16 + 1 + 2 unequal charges on the sphere S⁴ with the logarithmic repulsion −ln r

19 classical particles lie on the unit sphere in ℝ⁵: 16 of kind A with charge q = 1, 1 of kind B with charge q = 2 and 2 of kind C with charge q = 3. A pair at chord distance r has the energy qq′ times −ln r. Enclose the lowest total energy E₀.

Bounds are rounded outwards (lower ones down, upper ones up). Unless stated otherwise, gaps come from the printed bounds, and shares of the gap are rounded so that they add up.

With t = x·y = 1 − r²/2, two unit charges have f(t) = −½ ln(2 − 2t). The zonal polynomials of S⁴ are P₁ = t, P₂ = (5t² − 1)/4, P₃ = (7t³ − 3t)/4, P₄ = (21t⁴ − 14t² + 1)/8, … By the addition theorem, Σ_ij z_i z_j P_k(t_ij) ≥ 0 for any weights z.

First take z = q. Then any h = Σ c_k P_k ≤ f with c₁, c₂, … ≥ 0 gives E₀ ≥ [576c₀ − 38h(1)]/2, as Σq = 24 and Σq² = 38. That is the Delsarte–Yudin problem for M = 288/19 ≈ 15.158 equal particles. If their low multipoles vanished, a particle's partners would have Σ t^j = M⟨t^j⟩ − 1, with the uniform average ⟨t^j⟩, that is −1, 2.0316, −1, 0.2992, … The best h of degree m touches f at the nodes t of their Gauss or Radau rule, with weights w, and proves 19 Σ w f. The table uses the unrounded t and w.
m | t (w) | f(t) | lower bound
1 | −0.071 (14.16) | −0.3807 | −102.41
2 | −1 (1.96), 0.078 (12.2) | −0.6931, −0.3058 | −96.65
3 | −0.619 (4.47), 0.182 (9.69) | −0.5874, −0.2461 | −95.170

A single h touches f at the same t for all pairs, whatever their charges. Instead give pairs of the kinds a and b their own h_ab = c_ab + Σ G_k[a, b] P_k ≤ f. If the matrices G_k are positive semidefinite, each multipole term T_k = ½ Σ_ij q_i q_j G_k[a_i, a_j] P_k(t_ij) is nonnegative, and E is a constant plus Σ_pairs qq′(f − h_ab) + Σ T_k. A certificate of degree 3, checked in interval arithmetic, is
h_AA = −0.29214 + 0.5716 P₁ + 0.2361 P₂ + 0.0868 P₃
h_AB = −0.29615 + 0.5515 P₁ + 0.2058 P₂ + 0.0594 P₃
h_AC = −0.30266 + 0.5297 P₁ + 0.1757 P₂ + 0.0388 P₃
h_BC = −0.30869 + 0.5111 P₁ + 0.1532 P₂ + 0.0266 P₃
h_CC = −0.31577 + 0.4909 P₁ + 0.1308 P₂ + 0.0174 P₃
The lone B has no pair of its own, and G_k[B, B] = 0.5322, 0.1795, 0.0408. The G_k pass an exact positivity test, with determinants 1.1×10⁻⁹, 7.1×10⁻¹⁰, 5.4×10⁻¹⁰. The constant is qq′c_ab for each pair, less ½q² Σ_k G_k[a, a] for each particle:
E₀ ≥ 120 × (−0.29214) + 32 × (−0.29615) + 96 × (−0.30266) + 12 × (−0.30869) + 9 × (−0.31577) − 8 × 0.8945 − 2 × 0.7525 − 9 × 0.6391 = −94.54807.

Semidefinite programs give the best certificates. The middle columns are the dual optimum's nearest shell with at least 0.05 partners, as t (partners), and are uncertified.
degree | A around A | A around B | A around C | B around C | C around C | lower bound | seconds
1 | −0.017 (15) | −0.063 (16) | −0.114 (16) | −0.165 (1) | −0.22 (1) | −102.21 | 0.06
2 | 0.168 (12.75) | 0.088 (13.42) | −0.003 (13.98) | −0.095 (1) | −0.197 (1) | −96.34 | 0.09
3 | 0.348 (8.29) | 0.18 (11.43) | 0.009 (16) | −0.104 (0.9) | −0.211 (0.11) | −94.541 | 0.1
4 | 0.347 (8.27) | 0.191 (10.59) | 0.06 (13.28) | −0.079 (1) | −0.164 (0.5) | −94.409 | 0.2
7 | 0.347 (8.27) | 0.191 (10.59) | 0.06 (13.28) | −0.079 (1) | −0.164 (0.5) | −94.409 | 0.3
14 | 0.347 (8.27) | 0.191 (10.59) | 0.06 (13.28) | −0.079 (1) | −0.164 (0.5) | −94.409 | 0.5

The best of 800 numerical descents has its nearest pairs in these ranges (up to four in a row).
pairs | t (partners) | energy of all such pairs
A around A | 0.52 to 0.25 (6.75), 0.14 to 0.12 (0.75), −0.04 (0.25), −0.13 to −0.16 (0.63) | −38.8998
A around B | 0.28 (2), 0.19 to 0.15 (8), −0.5 (2), −0.65 (2) | −11.7078
A around C | 0.03 to −0.01 (16) | −33.0707
B around C | −0.04 (1) | −4.3826
C around C | −1 (1) | −6.2318
So −94.409 ≤ E₀ ≤ −94.292. Relative to the correlation energy (the 19.92 saved over random positions), the gap is 4.4% with a single h of degree 3, and with matrices 40% at degree 1, 10% at 2, 1.3% at 3, 0.59% at 4, 0.59% at 7 and 0.59% at 14.

From unrounded values, the last gap comes from f − h on AA pairs (59%), T₂ (13%), T₄ (11%), f − h on AC pairs (10%) and other terms, each no larger (7% in all). In the degree-14 certificate, the top eigenvectors of G₁, G₂, …, times the charges, weight a C 2.74, 2.06, 0.98, −0.8 times as much as an A, against the charge ratio 3.